Proving the ground-state spin of a tetrahedron of two-orbital ions with 11 electrons as the crystal field varies

The cluster has eight orbitals and 11 electrons, with model parameters in eV:
- ions A, C and D: orbitals a and b at ε = 0; U = 4, J = 0.8
- ion B: orbitals a and b at ε = 0; U = 4, J = 0.8
Each atom has Σ εᵢnᵢ + U Σ nᵢ↑nᵢ↓, plus Kanamori's (U − 5J/2)nᵢnⱼ − 2J Sᵢ·Sⱼ + J(c†ᵢ↑c†ᵢ↓cⱼ↓cⱼ↑ + h.c.) for each pair of its orbitals. The hopping −t Σσ (c†ᵢσ cⱼσ + h.c.) has t = 1.4 for A(a)–B(a), B(a)–C(a), C(a)–D(a), A(a)–D(a), A(a)–C(a) and B(a)–D(a); t = 0.35 for A(b)–B(b), B(b)–C(b), C(b)–D(b), A(b)–D(b), A(b)–C(b) and B(b)–D(b).

Let H(λ) be this Hamiltonian with λ eV added to the levels of A(b), B(b), C(b) and D(b). E(S) is the finite model's lowest energy with 11 electrons and total spin S. Which spin is lowest at each point of 1 ≤ λ ≤ 3?

Lower bounds are rounded down (after a tiny safety margin that can shift even round values), intervals where the spin is proved are rounded inwards, and those that contain a crossing outwards. Percentages come from the printed intervals.

Values on a grid prove nothing in between, but each E is a minimum of functions linear in λ, and so is concave. It therefore lies above the chord through any two lower bounds, between their points, and below the straight line ⟨H(λ)⟩ of any one trial state, whose slope is that state's occupation of the raised orbitals. The lower bounds below come from verified Cholesky factorizations (the numbers of multiplets are 1008 for S = 1/2 and 56 for S = 5/2; 1.7 s in all), and the lines from the lowest state at each point, rounded upwards.

λ | E(1/2) ≥ | line above E(1/2) | E(5/2) ≥ | line above E(5/2) | other spins ≥
1 | 27.6537 | 22.6507 + 5.0031λ | 27.3306 | 22.3307 + 5.0001λ | 27.4104
1.5 | 29.8479 | 23.8275 + 4.0137λ | 29.8306 | 22.3307 + 5.0001λ | 29.9104
1.52 | 29.9281 | 23.8283 + 4.0131λ | 29.9306 | 22.3307 + 5.0001λ | 29.9908
2 | 31.8524 | 23.8403 + 4.0062λ | 32.1999 | 24.2001 + 4.0001λ | 31.9162
3 | 35.8562 | 23.8492 + 4.0024λ | 36.1999 | 24.2001 + 4.0001λ | 35.9205

The lines above E(1/2) from λ = 2 and 3 meet at λ ≈ 2.3421, at a height of 33.2232. The nearest rival chord, under the other spins, is at 33.2861 there and clears both ends too, so S = 1/2 on that whole interval. Between λ = 1.5 and 1.52, the chord under E(1/2) minus the line 22.3307 + 5.0001λ above E(5/2) goes from 0.01705 to −0.002752, which gives S = 5/2 from 1.5 up to 1.5172. The points were chosen one at a time, each near the middle of a long stretch that was still open. Using every interval's chords and the lines from its two ends, they decide this much:

point added | proved | share of the range left open
1 and 3 | S = 5/2 on (1, 1.1); S = 1/2 on (2.75, 3) | 83%
2 | S = 5/2 on (1, 1.16); S = 1/2 on (1.88, 3) | 36%
1.5 | S = 5/2 on (1, 1.517); S = 1/2 on (1.525, 3) | 0.40%
1.52 | S = 5/2 on (1, 1.5172); S = 1/2 on (1.5176, 3) | 0.020%

The sextet and the doublet cross somewhere in 1.5172 ≤ λ ≤ 1.5176. At λ = 1.52 their lines' slopes are 5.0001 and 4.0131, so raising λ favours the doublet.